BeB⁸⁺ at a bond length of 1: a moment bootstrap for the energy, and which identities to add

An electron moves around two fixed nuclei on the z axis: A, of charge 5, at z = −0.5, and B, of charge 4, at z = 0.5. The boron nucleus is A, not B. The electron's distances are a from A and b from B. E is the ground-state energy. In atomic units, without the constant Coulomb energy between A and B,
  H = −∇²/2 + V, with V = −5/a − 4/b.
A large variational calculation gives E ≈ −16.6125 (computed), and the continuum starts at 0. The task is to prove a lower bound without a basis set.

The configurations are |a − b| ≤ 1 ≤ a + b. Let c = (a² + b² − 1)/(2ab), the cosine of the angle between the directions to A and B. The lowest state is unique and has no nodes, so it is a function of a and b. With Δ = ∇²,
  |∇a|² = 1, |∇b|² = 1, ∇a·∇b = c, Δa = 2/a, Δb = 2/b.

Let ψ be the lowest state, ⟨X⟩ the mean of X with weight |ψ|², and g = ∇ ln ψ. For any function f, ⟨f(H − E)⟩ = 0, which after integrating by parts reads
  ⟨f|g|²/2 + f(V − E) − Δf/4⟩ = 0.
For any vector field Y, integrating by parts gives
  ⟨Y·g + div Y/2⟩ = 0,
where div(h∇v) = ∇h·∇v + hΔv. Here Y and ∇f must stay bounded near the charges, have no jumps, and grow at most like a power, so that no boundary term is left. The bootstrap keeps a few of these identities, forgets that they come from a wave function, and allows any probability distribution of the configuration and of g that satisfies them. The bound is the lowest energy of any allowed distribution. An identity that this distribution already satisfies can't improve it alone. One that it violates may not either, if other distributions tie with it. To prove a bound, add the identities with multipliers, so that f and Y become sums. Completing the square in g gives
  ⟨f(V − E) − Δf/4 + div Y/2 − |Y|²/(2f)⟩ ≤ 0, provided that f ≥ 0.
So if the function in these brackets is nowhere negative with E₀ in place of E, then (E − E₀)⟨f⟩ ≥ 0, and E ≥ E₀. “Proved” means that this was verified rigorously for all configurations by Bernstein subdivision. Proved bounds are rounded down, and the gaps and their percentages come from the bounds and E as printed. Limits are for ε → 0⁺, and a vanishing probability can still add to a mean that is large there. The distributions are rounded, so they meet even the kept identities only to within about 3% of their terms.

Each round scans a list of 28 simple identities for single additions, taking each f with its matching Y. It also looks for groups, by adding all the identities up to some degree and, if they gain, dropping the least useful in turn. It sets aside additions that gain too little, are numerically doubtful, or would bring more than 6 new identities or 17 in all. Of the rest it keeps the one with the largest estimate of ln(old gap/new gap)/(n + 1), even if another has a better bound. Here n is the number of identities added, and the gap is to the computed E. Any other additions shown are picked afterwards, and only if their bounds are worse and don't nearly tie. The tests on the distributions also come afterwards, and play no part in the choice.

Start with (1), (2) and (3):
  (1) f = 1: ⟨|g|²⟩/2 − 5⟨1/a⟩ − 4⟨1/b⟩ − E = 0.
  (2) Y = ∇a: ⟨∇a·g⟩ + ⟨1/a⟩ = 0.
  (3) Y = ∇b: ⟨∇b·g⟩ + ⟨1/b⟩ = 0.
With f = 1 and Y = 5∇a + 4∇b, E ≥ −41 is proved, which leaves a gap of 24 to the computed E.
The allowed distribution with the lowest energy is about this one (computed), which no wave function has:
  probability 1 at a = 0.2, b = 1.2 (on the axis, on the side of A), with g = −5∇a − 4∇b
  probability 8.2ε at a = 1 + ε, b = ε (at B), with g = −5∇a − 4∇b
  probability 4ε at a = ε, b = 1 + ε (at A), with g = −5∇a − 4∇b

Round 1. Some of the candidate identities, tested on this distribution with E = −41:
  (4) f = a³: ⟨a³|g|²⟩/2 − 3⟨a⟩ − 4⟨a³/b⟩ − 5⟨a²⟩ − E⟨a³⟩ = 0.
    Here the left side is 0.3 − 0.6 − 32.8 − 0.2 + 0.3 ≈ −33.0.
  (5) Y = a³∇a: ⟨a³∇a·g⟩ + 5⟨a²⟩/2 = 0.
    Here the left side is −0.072 + 0.100 ≈ 0.028.
  (6) Y = a³∇b: ⟨a³∇b·g⟩ + ⟨a³/b⟩ + 3⟨a²c⟩/2 = 0.
    Here the left side is −0.07 + 8.21 + 0.06 ≈ 8.20.
  (7) f = b: ⟨b|g|²⟩/2 − ⟨1/b⟩/2 − 4 − 5⟨b/a⟩ − E⟨b⟩ = 0.
    Here the left side is 48.6 − 4.5 − 4.0 − 50.0 + 49.2 ≈ 39.3.
  (8) Y = b∇a: ⟨b∇a·g⟩ + ⟨b/a⟩ + ⟨c⟩/2 = 0.
    Here the left side is −10.8 + 10.0 + 0.5 ≈ −0.3.
  (9) Y = b∇b: ⟨b∇b·g⟩ + 3/2 = 0.
    Here the left side is −10.8 + 1.5 ≈ −9.3.
  (10) f = a: ⟨a|g|²⟩/2 − ⟨1/a⟩/2 − 5 − 4⟨a/b⟩ − E⟨a⟩ = 0.
    Here the left side is 8.1 − 4.5 − 5.0 − 33.5 + 8.2 ≈ −26.7.
  (11) Y = a∇a: ⟨a∇a·g⟩ + 3/2 = 0.
    Here the left side is −1.80 + 1.50 ≈ −0.30.
  (12) Y = a∇b: ⟨a∇b·g⟩ + ⟨a/b⟩ + ⟨c⟩/2 = 0.
    Here the left side is −1.80 + 8.37 + 0.50 ≈ 7.07.
Adding identities to those kept so far would give (computed):
  (7), (8) and (9): E ≥ −18.3
  (4), (5) and (6): E ≥ −17.5
  (10), (11) and (12): E ≥ −19.1
Keep (4), (5) and (6). Leaving one of them out would give, for example (computed):
  (4) and (5) alone: no gain (meaning under about 1% of what is left to gain)
  (4) and (6) alone: E ≥ −17.8
With f = 1 + 1.051a³ and Y = (5.02 − 2.3a³)∇a + (0.26 + 8.5a³)∇b, E ≥ −17.49 is proved, which leaves a gap of 0.88.
The allowed distribution with the lowest energy is about this one (computed), which no wave function has:
  probability 0.566 at a = 0.171, b = 1.171 (on the axis, on the side of A), with g = −4.98∇a − 0.3∇b
  probability 0.37 at a = 0.35, b = 0.65 (between A and B, on the side of A), with g = −4.71∇a − 0.6∇b
  probability 0.057 at a = 0.9, b = 0.1 (between A and B, on the side of B), with g = −1.89∇a − 3.66∇b
  probability 0.007 at a = 1.6, b = 1.5 (on the side of B), with g = 0.83∇a − 6.61∇b
  probability 0.031ε³ at a = 1/ε, b = 1/ε + 1 (far away, on the axis, on the side of A), with g = 2.2∇a − 8.09∇b

Round 2. Some of the candidate identities, tested on this distribution with E = −17.49:
  (7) as above.
    Here the left side is 11.5 − 0.8 − 4.0 − 22.9 + 16.1 ≈ −0.1.
  (12) as above.
    Here the left side is −0.136 + 0.802 + 0.072 ≈ 0.738.
  (8) as above.
    Here the left side is −4.52 + 4.58 + 0.07 ≈ 0.13.
  (9) as above.
    Here the left side is −2.58 + 1.50 ≈ −1.08.
Adding identities to those kept so far would give (computed):
  (7) and (12): E ≥ −16.96
  (8): no gain
  (9): E ≥ −17.29
Keep (7) and (12). Leaving one of them out would give, for example (computed):
  (12) alone: E ≥ −17.33
  (7) alone: no gain
With f = 1 + 0.17b + 0.703a³ and Y = (5.85 − 2a³)∇a + (0.044 + 1.6a + 5.3a³)∇b, E ≥ −16.97 is proved, which leaves a gap of 0.36.
The allowed distribution with the lowest energy is about this one (computed), which no wave function has:
  probability 0.78 at a = 0.354, b = 1.048 (on the side of A), with g = −4.76∇a − 0.7∇b
  probability 0.15 at a = 0.285, b = 0.715 (between A and B, on the side of A), with g = −5.1∇a − 0.55∇b
  probability 0.063 at a = 1.12, b = 0.54 (on the side of B), with g = −1.46∇a − 4.46∇b
  probability 0.007 at a = 0.975, b = 0.025 (between A and B, on the side of B), with g = −2.41∇a − 3.94∇b
  probability 2ε at a = ε, b = 1 + ε (at A), with g = −5∇a − 0.038∇b

Round 3. Some of the candidate identities, tested on this distribution with E = −16.97:
  (13) Y = a²∇b: ⟨a²∇b·g⟩ + ⟨a²/b⟩ + ⟨ac⟩ = 0.
    Here the left side is −0.568 + 0.523 + 0.065 ≈ 0.020.
  (14) Y = b²∇b: ⟨b²∇b·g⟩ + 2⟨b⟩ = 0.
    Here the left side is −1.57 + 1.92 ≈ 0.35.
  (11) as above.
    Here the left side is −1.80 + 1.50 ≈ −0.30.
  (10) as above.
    Here the left side is 4.91 − 2.40 − 5.00 − 2.91 + 6.72 ≈ 1.32.
  (8) as above.
    Here the left side is −4.67 + 4.72 + 0.05 ≈ 0.10.
Adding identities to those kept so far would give (computed):
  (13): E ≥ −16.95
  (14): E ≥ −16.95
  (11): E ≥ −16.92
  (10) and (11): E ≥ −16.89
  (8): E ≥ −16.86
  (8) and (11): E ≥ −16.83
Keep (8) and (11). With f = 1 + 0.993b + 0.78a³ and Y = (4.966 − 0.4a + 5b − 1.5a³)∇a + (0.702 + 1.6a + 6a³)∇b, E ≥ −16.84 is proved, which leaves a gap of 0.23.
The allowed distribution with the lowest energy is about this one (computed), which no wave function has:
  probability 0.543 at a = 0.254, b = 0.854 (on the side of A), with g = −4.9∇a − 0.65∇b
  probability 0.28 at a = 0.37, b = 1.37 (on the axis, on the side of A), with g = −4.83∇a − 0.67∇b
  probability 0.11 at a = 0.996, b = 0.209 (on the side of B), with g = −2.09∇a − 4.16∇b
  probability 0.067 at a = 0.04, b = 1.04 (on the axis, on the side of A), with g = −4.99∇a − 0.38∇b
  probability 0.011ε³ at a = 1/ε + 1, b = 1/ε (far away, on the axis, on the side of B), with g = 1.9∇a − 7.69∇b

Round 4. Some of the candidate identities, tested on this distribution with E = −16.84:
  (13) as above.
    Here the left side is −0.626 + 0.591 + 0.050 ≈ 0.015.
  (15) f = a²b: ⟨a²b|g|²⟩/2 − ⟨a²/b⟩/2 − 3⟨b⟩/2 − 4⟨a²⟩ − 5⟨ab⟩ − ⟨ac⟩ − E⟨a²b⟩ = 0.
    Here the left side is 1.56 − 0.30 − 1.41 − 0.73 − 1.43 − 0.05 + 1.96 ≈ −0.40.
  (16) Y = a²b∇a: ⟨a²b∇a·g⟩ + 2⟨ab⟩ + ⟨a²c⟩/2 = 0.
    Here the left side is −0.546 + 0.571 + 0.016 ≈ 0.041.
  (17) Y = a²b∇b: ⟨a²b∇b·g⟩ + 3⟨a²⟩/2 + ⟨abc⟩ = 0.
    Here the left side is −0.402 + 0.274 + 0.091 ≈ −0.037.
  (18) Y = b²∇a: ⟨b²∇a·g⟩ + ⟨b²/a⟩ + ⟨bc⟩ = 0.
    Here the left side is −5.11 + 4.80 + 0.23 ≈ −0.08.
  (19) f = b²: ⟨b²|g|²⟩/2 − 3/2 − 5⟨b²/a⟩ − 4⟨b⟩ − E⟨b²⟩ = 0.
    Here the left side is 13.3 − 1.5 − 24.0 − 3.8 + 16.8 ≈ 0.8.
  (14) as above.
    Here the left side is −2.64 + 1.88 ≈ −0.76.
  (10) as above.
    Here the left side is 4.35 − 2.34 − 5.00 − 3.06 + 5.96 ≈ −0.09.
Adding identities to those kept so far would give (computed):
  (13): no gain
  (15), (16) and (17): E ≥ −16.722
  (18): no gain
  (14), (18) and (19): E ≥ −16.816
  (10): E ≥ −16.816
Keep (15), (16) and (17). Leaving one of them out would give, for example (computed):
  (15) and (16) alone: E ≥ −16.810
  (15) and (17) alone: E ≥ −16.727
With f = 1 + 0.97b + 0.826a³ − 0.64a²b and Y = (4.88 − 1.4a + 5b + 0.04a³ − a²b)∇a + (0.691 + 2.12a + 5a³ − 3a²b)∇b, E ≥ −16.726 is proved, which leaves a gap of 0.11.
One more round was tried, but did not end in a better proved bound.

With 13 identities, the gap is 0.47% of the first one, and 0.68% of the binding energy.